Building the Kantorovich potential of five electrons on 10 sites of a Lieb lattice

A finite lattice model has five electrons, at most two per site. The sites are A (3,0), B (3,1), C (1,2), D (3,2), E (0,3), F (1,3), G (2,3), H (3,3), J (4,3), K (3,4):

        A
        B
    C   D
  E F G H J
        K

The Coulomb pair energy 100/r is rounded to w = 100, 71, 50, 45, 35, 33, 32, 28, 25, 24 at squared distances r² = 1, 2, 4, 5, 8, 9, 10, 13, 16, 18. A pair on one site has w = 150. The mean occupations are ρ = A 1.9, B 0.8, C 0.3, D 0.4, E 0.2, F 0.3, G 0.3, H 0.3, J 0.3, K 0.2. A plan is a mixture of configurations (lists of occupied sites) with these means, and V is the least mean repulsion of any plan. No quantum state with these occupations has less.

The pair energies are
    A   B   C   D   E   F   G   H   J   K
A 150 100  35  50  24  28  32  33  32  25
B     150  45 100  28  35  45  50  45  33
C         150  50  71 100  71  45  32  35
D             150  32  45  71 100  71  50
E                 150 100  50  33  25  32
F                     150 100  50  33  45
G                         150 100  50  71
H                             150 100 100
J                                 150  71
K                                     150

Given any potential u on the sites, call a configuration's repulsion minus its sum of u its net energy. If c is the lowest of the 1452 net energies, averaging gives V ≥ c + Σ u_i ρ_i. Start from the Hartree potential Σ_j w_ij ρ_j, rounded: u = A 443, B 428, C 263, D 353, E 201, F 258, G 291, H 303, J 254, K 227. The lowest is AABFH, with c = 607 − 443 − 443 − 428 − 258 − 303 = −1268, so V ≥ −1268 + 1821.6 = 553.6.

If every lowest configuration has at most k electrons in a set S, but ρ(S) > k, raising u on S by δ gains δ(ρ(S) − k), until a fuller configuration ties. Each step scans many sets for an S with a large gain. It lists the configurations that are lowest, then one that ties with them soonest and its present net energy.
1. S = BDEJK has ρ = 1.9 but gets 1 from AABFH. AABEH has 2 there, at 575 − 443 − 443 − 428 − 201 − 303 = −1243, so δ = 25. Now u = (443, 453, 263, 378, 226, 258, 291, 303, 279, 252), c = −1293, V ≥ 576.1.
2. S = C has ρ = 0.3 but gets none from AABEH, AABFH, AABFJ. AABCH has 1 there, at 626 − 443 − 443 − 453 − 263 − 303 = −1279, so δ = 14. Now u = (443, 453, 277, 378, 226, 258, 291, 303, 279, 252), c = −1293, V ≥ 580.3.
3. S = CEFG has ρ = 1.1 but gets 1 from AABCH, AABEH, AABFH, AABFJ. AABEG has 2 there, at 585 − 443 − 443 − 453 − 226 − 291 = −1271, so δ = 22. Now u = (443, 453, 299, 378, 248, 280, 313, 303, 279, 252), c = −1315, V ≥ 582.5.
4. S = D has ρ = 0.4 but gets none from AABCH, AABEG, AABEH, AABFH, AABFJ. AABDF has 1 there, at 686 − 443 − 443 − 453 − 378 − 280 = −1311, so δ = 4. Now u = (443, 453, 299, 382, 248, 280, 313, 303, 279, 252), c = −1315, V ≥ 584.1.
5. S = BCDEFGHJK has ρ = 3.1 but gets 3 from AABCH, AABDF, AABEG, AABEH, AABFH, AABFJ. ABBEG has 4 there, at 602 − 443 − 453 − 453 − 248 − 313 = −1308, so δ = 7. Now u = (443, 460, 306, 389, 255, 287, 320, 310, 286, 259), c = −1336, V ≥ 584.8.
6. S = DGHJK has ρ = 1.5 but gets 1 from AABCH, AABDF, AABEG, AABEH, AABFH, AABFJ, ABBEG. AACDK has 2 there, at 505 − 443 − 443 − 306 − 389 − 259 = −1335, so δ = 1. Now u = (443, 460, 306, 390, 255, 287, 321, 311, 287, 260), c = −1337, V ≥ 585.3.
7. S = ABDGHJK has ρ = 4.2 but gets 4 from AABCH, AABDF, AABEG, AABEH, AABFH, AABFJ, AACDK, AADEG, ABBEG, ABDEG. AABGJ has 5 there, at 618 − 443 − 443 − 460 − 321 − 287 = −1336, so δ = 1. Now u = (444, 461, 306, 391, 255, 287, 322, 312, 288, 261), c = −1341, V ≥ 585.5.

The lowest configurations can now be mixed into ρ, and such a plan attains the bound:
probability | configuration | repulsion | sum of u
0.2 | AABGJ | 150 + 100 + 32 + 32 + 100 + 32 + 32 + 45 + 45 + 50 = 618 | 1959
0.2 | AACDK | 150 + 35 + 50 + 25 + 35 + 50 + 25 + 50 + 35 + 50 = 505 | 1846
0.1 | AABCH | 150 + 100 + 35 + 33 + 100 + 35 + 33 + 45 + 50 + 45 = 626 | 1967
0.1 | AABDF | 150 + 100 + 50 + 28 + 100 + 50 + 28 + 100 + 35 + 45 = 686 | 2027
0.1 | AABEH | 150 + 100 + 24 + 33 + 100 + 24 + 33 + 28 + 50 + 33 = 575 | 1916
0.1 | AABFH | 150 + 100 + 28 + 33 + 100 + 28 + 33 + 35 + 50 + 50 = 607 | 1948
0.1 | AABFJ | 150 + 100 + 28 + 32 + 100 + 28 + 32 + 35 + 45 + 33 = 583 | 1924
0.1 | ABDEG | 100 + 50 + 24 + 32 + 100 + 28 + 45 + 32 + 71 + 50 = 532 | 1873
Hence V = 0.2·618 + 0.2·505 + 0.1·626 + 0.1·686 + 0.1·575 + 0.1·607 + 0.1·583 + 0.1·532 = 585.5, which is 325.01 below the mean field, ½Σ_ij w_ij ρ_i ρ_j = 910.51. Relative to that 325.01, the gap was 9.8% initially, 1.6% after step 2, 0.43% after step 4 and 0.062% after step 6.

An error in the potential leaves the bound valid, at this price:
change | a lowest configuration | change in c | change in Σ u_i ρ_i | loss
u_A + 5 | AABCH | −10 | 9.5 | 0.5
u_A − 5 | ABBEG | 5 | −9.5 | 4.5
u_D + 5 | AABDF | −5 | 2 | 3
u_D − 5 | AABCH | 0 | −2 | 2
u_F + 5 | AABDF | −5 | 1.5 | 3.5
u_F − 5 | AABCH | 0 | −1.5 | 1.5
u_H + 5 | AABCH | −5 | 1.5 | 3.5
u_H − 5 | AABDF | 0 | −1.5 | 1.5